Covering a molecule with small reduced density matrices: 3 electrons in 5 orbitals of ZnAl at 3.20 Å

ZnAl, with its nuclei 3.20 Å apart along z. We keep 3 electrons in 5 delocalized ROHF/def2-SVP orbitals of the doublet, named by their main parts, and freeze the other 40. Filled in the mean field: 1 = s(Al). Half filled: 2 = px(Al). Empty: 3 = pz(Al) − pz(Zn), 4 = py(Al), 5 = pz(Al) + pz(Zn).

H = Σ h_pq E_pq + ½ Σ (pq|rs)(E_pq E_rs − δ_qr E_ps), where E_pq = a_p†a_q + b_p†b_q, and a and b annihilate up and down electrons. Our bounds are for this finite model, defined by these rounded integrals, with h_pq = h_qp, (pq|rs) = (qp|rs) = (rs|pq) and all others zero. All energies are in millihartree.
h11 = −998, h22 = −737, h33 = −651, h44 = −756, h55 = −412, h13 = −24, h15 = 57, h35 = −158
(11|11) = 345, (11|22) = 296, (11|33) = 260, (11|44) = 315, (11|55) = 239, (22|22) = 286, (22|33) = 225, (22|44) = 266, (22|55) = 211, (33|33) = 249, (33|44) = 234, (33|55) = 245, (44|44) = 315, (44|55) = 217, (55|55) = 275
(12|12) = 61, (13|13) = 51, (14|14) = 68, (15|15) = 28, (23|23) = 12, (24|24) = 16, (25|25) = 8, (34|34) = 12, (35|35) = 59, (45|45) = 9
(11|13) = 16, (11|15) = −34, (11|35) = 68, (22|13) = 8, (22|15) = −27, (22|35) = 50, (33|13) = −2, (33|15) = −12, (33|35) = 16, (44|13) = 12, (44|15) = −30, (44|35) = 56, (55|13) = −28, (55|15) = −21, (55|35) = −12
(12|23) = 1, (12|25) = −8, (13|15) = 25, (13|35) = 24, (14|34) = 3, (14|45) = −11, (15|35) = −11, (23|25) = 6, (34|45) = 7

We want to raise a lower bound on the energy E of the lowest doublet by treating small clusters of orbitals exactly. Which clusters should they be, and how much does it matter that they agree where they overlap? The variational 2-RDM (two-electron reduced density matrix) lower bound, or bootstrap, is a semidefinite program. Its unknowns are the one- and two-body moments (expectation values), and it minimizes ⟨H⟩ under conditions that the true state meets. The moments that it finds, the minimizer, need not be those of any state. They can be taken real, and averaged over spin rotations and the changes of orbitals' signs that leave H unchanged. For an open shell, averaging over rotations makes the program smaller but the bound weaker. We start with the sum rules ⟨N⟩ = 3, ⟨E_pq N⟩ = 3⟨E_pq⟩ and ⟨S²⟩ = ¾, and with ⟨O†O⟩ ≥ 0 for every O that removes two electrons (the P condition), adds two (Q) or moves one (G). At each step we try several further conditions, and keep the cheapest that gains at least half as much as the best.

For orbital 1, say, α1 = a1†a1, β1 = b1†b1, α1′ = 1 − α1, n1 = E11, q1 = n1 − 1, S1 is its spin, and z1, s1 and d1 project on zero, single and double occupation. A configuration lists the number of electrons in each orbital. The upper bound comes from a trial state, here the lowest doublet eigenvector, at −1875.737. Its main configurations, with their weights rounded down, are 21000 96.3%, 01020 1.9%, 01200 1.1%, 01101 0.43%, 01002 0.09%, 11001 0.04%. Numbers are computed in floating point unless they are called proved. Proved bounds are rounded outwards. Unproved energies and gains can be off by 1 in their last digit, as we round them so that they add up. Working uses the printed numbers, an expectation value given without working uses the unrounded moments, and a 0 may be a small number rounded.

Step 1. P, Q and G give −1878.227, which leaves a gap of 2.490. We show a few of the moments, rounded, in units of 10⁻⁴. We mostly pick ones that differ a lot from the trial state's, or that a test below depends on.
moment | meaning | trial state | minimizer
q2 | excess electrons in px(Al) | 0 | −97
s2 | px(Al) singly occupied | 10000 | 9899
z1 | s(Al) empty | 364 | 459
S1·S2 | spin correlation of s(Al) and px(Al) | −2 | 194
S2·S3 | spin correlation of px(Al) and orbital 3 | −1 | −122
E31² | a pair from s(Al) to orbital 3 | −2070 | −2394
E41² | a pair from s(Al) to py(Al) | −2769 | −3148
Against the trial state, the minimizer changes the terms of H that move no electrons by +3.52. Among the others, it saves most on moving a pair from s(Al) to py(Al) (−2.58), then a pair from s(Al) to orbital 3 (−1.65).

Erdahl's T1 condition is ⟨O†O + OO†⟩ ≥ 0 for any sum O of products of three annihilators. The three-body terms cancel. T2 is like T1, but for products of a creator followed by two annihilators. The negative eigenvalues of the whole T1 matrix, over spin orbitals, add up to −479 in those units, with most weight on products of the orbitals 124 (43%), 123 (34%), 114 (7%) and 125 (7%). Those of T2 add up to −2076, led by 1†12 (27%), 2†14 (10%), 3†23 (10%) and 2†13 (6%).

To find the numbered tests, we scan thousands of simple inequalities at the minimizer, and pick a few that it breaks, favouring short ones with a large estimated gain.

(1) X = β1′ + β2 − α1′ takes integer values, so X(X − 1) ≥ 0.
⟨½X(X − 1)⟩ = ⟨α1′ − α1′β1′ − α1′β2 + β1′β2⟩ = 463 − 459 − 274 + 145 = −125, which is impossible. The trial state gives 3.8.

We can ask that a few orbitals have a positive reduced density matrix, with only the electron numbers and spins that the other orbitals can complete. Its higher moments are new unknowns, shared with any other condition on those orbitals.
A condition's cost is its number of Lagrange multipliers: one for an equation or inequality, and r(r + 1)/2 for each spin block with r rows, which makes 1000 for P, Q and G. Its least eigenvalue is that of its matrix at the current minimizer, in the moments' units, with a row for each distinct product of operators. Its gain is the rise in the bound when we add it and solve again. A density matrix has a row for each allowed state. Higher moments are chosen to make the least eigenvalue as large as possible, even where kept conditions share them.
We rank the small sets of orbitals by an estimate of their gain, and try the leading ones and a few others.
condition | cost | least eigenvalue | gain
density matrix of {1,2} | 14 | −96 | 1.167
density matrix of {1,2,3} | 70 | −36 | 1.452
density matrix of {1,2,4} | 70 | −35 | 1.598
density matrix of {1,2,5} | 70 | −37 | 1.623
We keep the density matrix of {1,2}, and the gap falls to 1.323.

T2′ extends T2 by letting each of its two squares add its own single annihilators, on any of the same orbitals, to O. Braces limit O to some orbitals. Doublet or quartet limits O to that spin. Three-positivity is ⟨O†O⟩ ≥ 0 for every O with terms of degree one and three, with the three-body moments as new unknowns.
How much of that density matrix was needed? Each of these follows from it, and is tried in its place.
condition | cost | least eigenvalue | gain | part of its gain
T1 on {1,2} | 3 | 47 | 0.000 | 0%
quartet T2 on {1,2} | 3 | 134 | 0.000 | 0%
density matrices of {1} and {2} | 6 | 2.2 | 0.000 | 0%
T2′ on {1,2} | 81 | −264 | 1.150 | 99%
T1 on {1,2} plus T2′ on {1,2} | 84 | – | 1.150 | 99%
three-positivity on {1,2} | 122 | −144 | 1.154 | 99%

Step 2.
moment | meaning | trial state | minimizer
q2 | excess electrons in px(Al) | 0 | −348
s2 | px(Al) singly occupied | 10000 | 9624
S1·S4 | spin correlation of s(Al) and py(Al) | 0 | 30
E51 | an electron from s(Al) to orbital 5 | −22 | −44
E21E52 | electrons from s(Al) to px(Al) and from px(Al) to orbital 5 | 269 | 1048

(2) The spin of py(Al) can couple to s(Al) only while that holds one electron, and S1·S4 is −¾ in a singlet and ¼ in a triplet. So S1·S4 ≤ ¼ s1.
⟨¼ s1 − S1·S4⟩ = ¼(12) − 30 = −27, which is impossible. The trial state gives 1.1.

(3) This tests the amplitude for moving an electron from s(Al) to orbital 5 with the T2 operators u = b1†a1b2, v = b1†a2b5 and w = a5†a1a2, writing (u,v) for ⟨u†v + vu†⟩.
(u,u) = ⟨α1β1′β2 + α1′β1β2′⟩ = ⟨α1′ − α1′β1′ − α1′β2 + β1′β2⟩ = 415 − 409 − 131 + 129 = 4
(v,v) = ⟨β1′α2β5 + β1α2′β5′⟩ = ⟨1 − β1′ − α2 − β5 + β1′α2 + β1′β5 + α2β5⟩ = 10000 − 415 − 4826 − 60 + 131 + 55 + 33 = 4918
(w,w) = ⟨α1α2α5′ + α1′α2′α5⟩ = ⟨α2 − α1′α2 + α1′α5 − α2α5⟩ = 4826 − 129 + 55 − 8 = 4744
(u,v) = ⟨a2†b5†b2a1⟩ = 345
(u,w) = ⟨a5†b2†b1a2⟩ = 345
(v,w) = ⟨−a5†b5†b1a1⟩ = 334
For O = 20u − v − w, (O,O) = 400(4) + 4918 + 4744 − 40(345) − 40(345) + 2(334) = −15670, which is impossible. The trial state gives 4929.

An independent density matrix keeps its higher moments to itself, which matters only if it has two or more orbitals in common with another.
condition | cost | least eigenvalue | gain if independent | gain
density matrix of {1,4} | 14 | −13 | – | 0.042
density matrix of {1,2,3} | 70 | −13 | 0.285 | 0.285
density matrix of {1,2,4} | 70 | −19 | 0.431 | 0.431
density matrix of {1,2,5} | 70 | −9.7 | 0.456 | 0.456
We keep the density matrix of {1,2,5}, and the gap falls to 0.867.

Step 3.
moment | meaning | trial state | minimizer
q2 | excess electrons in px(Al) | 0 | −451
s2 | px(Al) singly occupied | 10000 | 9513
z1 | s(Al) empty | 364 | 402
S1·S4 | spin correlation of s(Al) and py(Al) | 0 | 51
E53 | an electron from orbital 3 to orbital 5 | 128 | 196

The negative eigenvalues of T1 add up to −285, led by 134 (34%), 144 (28%), 133 (13%) and 145 (9%). Those of T2 add up to −1039, led by 1†14 (13%), 1†12 (8%), 3†44 (8%) and 2†12 (7%).

(4) W = 3 S1·S2 − 2 S1·S4 vanishes unless s(Al) has an unpaired electron. If only orbital 2 has one too, W ≥ −9/4, and if only 4 has, W ≥ −½. If both have, W is ¼ in the quartet and −¼ ± ½√19 in the doublets. So, rounding down, W ≥ −(5/2) s1.
⟨(5/2) s1 + 3 S1·S2 − 2 S1·S4⟩ = (5/2)(21) + 3(−9) − 2(51) = −76.5, which is impossible. The trial state gives 4.1.

condition | cost | least eigenvalue | gain if independent | gain
density matrix of {1,2,3} | 70 | −11 | 0.149 | 0.152
density matrix of {1,2,4} | 70 | −9.9 | 0.290 | 0.294
density matrix of {1,3,4} | 70 | −18 | – | 0.259
density matrix of {1,4,5} | 70 | −8.4 | 0.107 | 0.109
We keep the density matrix of {1,2,4}, and the gap falls to 0.573.

Step 4.
moment | meaning | trial state | minimizer
d3 | orbital 3 doubly occupied | 111 | 160
q2 | excess electrons in px(Al) | 0 | −114
s2 | px(Al) singly occupied | 10000 | 9877
S2·S3 | spin correlation of px(Al) and orbital 3 | −1 | 36
E41² | a pair from s(Al) to py(Al) | −2769 | −2915
Against the trial state, the minimizer changes the terms of H that move no electrons by +2.23. Among the others, it saves most on moving a pair from s(Al) to py(Al) (−0.99), then a pair from s(Al) to orbital 3 (−0.67), then an electron from orbital 3 to orbital 5 (−0.64).

(5) The spin of px(Al) can couple to orbital 3 only while that holds one electron. So S2·S3 ≤ ¼ s3.
⟨¼ s3 − S2·S3⟩ = ¼(58) − 36 = −21.5, which is impossible. The trial state gives 11.8.

condition | cost | least eigenvalue | gain if independent | gain
density matrix of {2,3} | 14 | −11 | – | 0.026
density matrix of {1,2,3} | 70 | −8.4 | 0.280 | 0.280
density matrix of {1,3,4} | 70 | −0.74 | 0.016 | 0.017
density matrix of {2,3,4} | 70 | −3.9 | 0.106 | 0.120
density matrix of {2,3,5} | 70 | −8.0 | 0.103 | 0.120
The last addition has raised the gain of the density matrix of {1,2,3} from 0.152 to 0.280. We keep the density matrix of {1,2,3}, and the gap falls to 0.293.

Step 5.
moment | meaning | trial state | minimizer
n3 | electrons in orbital 3 | 266 | 468
q2 | excess electrons in px(Al) | 0 | −253
s2 | px(Al) singly occupied | 10000 | 9728
E53 | an electron from orbital 3 to orbital 5 | 128 | 176
E21² | a pair from s(Al) to px(Al) | 0 | −92

The negative eigenvalues of T1 add up to −20, led by 134 (34%), 115 (29%), 114 (24%) and 145 (9%). Those of T2 add up to −72, led by 2†12 (22%), 3†13 (18%), 1†11 (13%) and 3†15 (13%).

condition | cost | least eigenvalue | gain if independent | gain
density matrix of {1,3,4} | 70 | −0.75 | 0.028 | 0.033
density matrix of {1,3,5} | 70 | −0.79 | 0.085 | 0.105
density matrix of {2,3,4} | 70 | 0 | 0.000 | 0.016
density matrix of {2,3,5} | 70 | −0.15 | 0.009 | 0.245
density matrix of {3,4,5} | 70 | −0.47 | – | 0.029
The last addition has raised the gain of the density matrix of {1,3,4} from 0.017 to 0.033. We keep the density matrix of {2,3,5}, and the gap falls to 0.048.

These five additions cost 294. Leaving out each addition in turn would lose 0.000, 0.102, 0.557, 0.405 and 0.245. So the density matrix of {1,2} could now be dropped. For comparison, P, Q and G would leave 0.006 with the density matrices of all triples at a cost of 700, or 1.469 with all of T1 at a cost of 875, or 0.000 with all of T2′ at a cost of 10455.

For the member of the multiplet with Sz = S, which S₊ annihilates, instead of the average over rotations, P, Q and G alone would cost 2795 and leave an energy gap of 0.000.

For the conditions that we kept, the Lagrange multipliers write H as a constant plus terms with nonnegative expectation values (a sum-of-squares certificate, too long to print). Rounding them and the trial state, checking in exact arithmetic and rounding the result outwards proves −1875.785 ≤ E ≤ −1875.736.
Evaluating the certificate in the trial state shows where the remaining gap is, rounded so as to add up: 0.021 in P, 0.014 in G, 0.002 in the density matrix of {1,2,5}, 0.004 in the density matrix of {1,2,3} and 0.007 in the density matrix of {2,3,5}. The other conditions have under 0.001 each.